Stretching zero-point energy of XeF₂

Consider the 2 bonds of XeF₂, leaving out all other motion: 1 and 2 are Xe–F (2.006 Å, a = 1.59 Å⁻¹). With Δrᵢ a bond's extension and aᵢ its Morse parameter, let xᵢ = aᵢΔrᵢ ∈ ℝ, pᵢ = −i∂/∂xᵢ and yᵢ = 1 − exp(−xᵢ). Wilson's kinetic matrix and B3LYP/def2-TZVPP force constants, rounded and without couplings under 0.4%, give symmetric matrices g and f. In cm⁻¹, H = p·gp + y·fy, with

p·gp = 2.57(p₁² + p₂²) − 0.65p₁p₂,
y·fy = 27000(y₁² + y₂²) + 2600y₁y₂.

Bound its lowest eigenvalue E. All claims are about this model, not about experiment.

Bounds, including any figure marked "at least" or "at most", are rounded outwards (lower ones down, upper ones up); within lower bounds, ε and d·η/2 are rounded up, and the bonds' energies down, while the full N is shrunk slightly. The percentages below come from the printed numbers.

Uncoupled, each bond would be a Morse oscillator with energy √(gᵢᵢfᵢᵢ) − gᵢᵢ/4, in all 2·262.777 = 525.554. Since |2gᵢⱼpᵢpⱼ| ≤ ε(gᵢᵢpᵢ² + gⱼⱼpⱼ²) for ε = |gᵢⱼ|/√(gᵢᵢgⱼⱼ), and likewise for f, paying for the cross terms leaves the shares (0.873, 0.873) of the gᵢᵢ and (0.951, 0.951) of the fᵢᵢ. So E ≥ 2·239.45 = 478.9, and with one quantum in bond 1 the next level is at least 954.45.

Completing a square with any vector field F(x) gives p·gp ≥ div F − F·g⁻¹F. Take F = N(y − η) for a matrix N with diagonal d, so that div F = Σdᵢ(1 − yᵢ), and put η = f⁻¹d/2. What remains is a quadratic form, and

E ≥ tr N − d·η/2 whenever f − Nᵀg⁻¹N ⪰ 0.

For N = diag(252, 252) that matrix has the pivots 1890, 26.2, and E ≥ 504 − 1.13. The choice N = √(gf) makes the matrix vanish. Its trace is half the sum of the harmonic frequencies 504.1, 545.5, which before their rounding is at least 524.8249. It has d = (262.41, 262.41) and η = (0.00464, 0.00464), whose unrounded values give d·η/2 ≤ 1.2167. A rounded version that passes the test exactly is N = [262.4, −10.35; −10.35, 262.4], which gives 523.583.

From above, take the product of exp(−bᵢ(1 − mᵢ)xᵢ + bᵢyᵢ), with b = (102.5, 102.5) and means ⟨y⟩ = m = (0.00465, 0.00465). Its energy is 262.20 (kinetic) + 262.19 (variances) + 1.22 (m·fm). Ritz's method multiplies it by polynomials in y. Each distance below is to the best opposite bound, 523.611807 or 523.611815, relative to the anharmonic correction 1.2167.

method | bound | distance | time
N diagonal | ≥ 502.87 | 1700% | 20 ms
N full (4 entries) | ≥ 523.6082 | 0.30% | <1 ms
degree 0 (1 function) | ≤ 525.7 | 172% | 10 ms
degree 2 (6 functions) | ≤ 523.627 | 1.2% | 10 ms
degree 4 (15 functions) | ≤ 523.61196 | 0.013% | 10 ms
degree 6 (28 functions) | ≤ 523.611815 | 0.00066% | 10 ms

Temple's inequality, with the variance 0.003159 at degree 6 and the next level's bound 954.45, gives E ≥ 523.611807. That beats the full N. So 523.611807 ≤ E ≤ 523.611815 for XeF₂, and the uncoupled value is too high by at least 1.9.

Relative to the diagonal, bonds 1 and 2 are coupled by −0.126 in g and 0.048 in f, and their y's have correlation −0.087 in the Ritz state. Ignoring it costs at most 21 from below (N diagonal) and at most 2.1 from above (a product).

Gaps and ratios use the printed bounds unless stated. Intermediate decimals and uncertified values are each rounded from full precision. The final lower bound is from Temple's inequality. The rounded N that is printed proves less.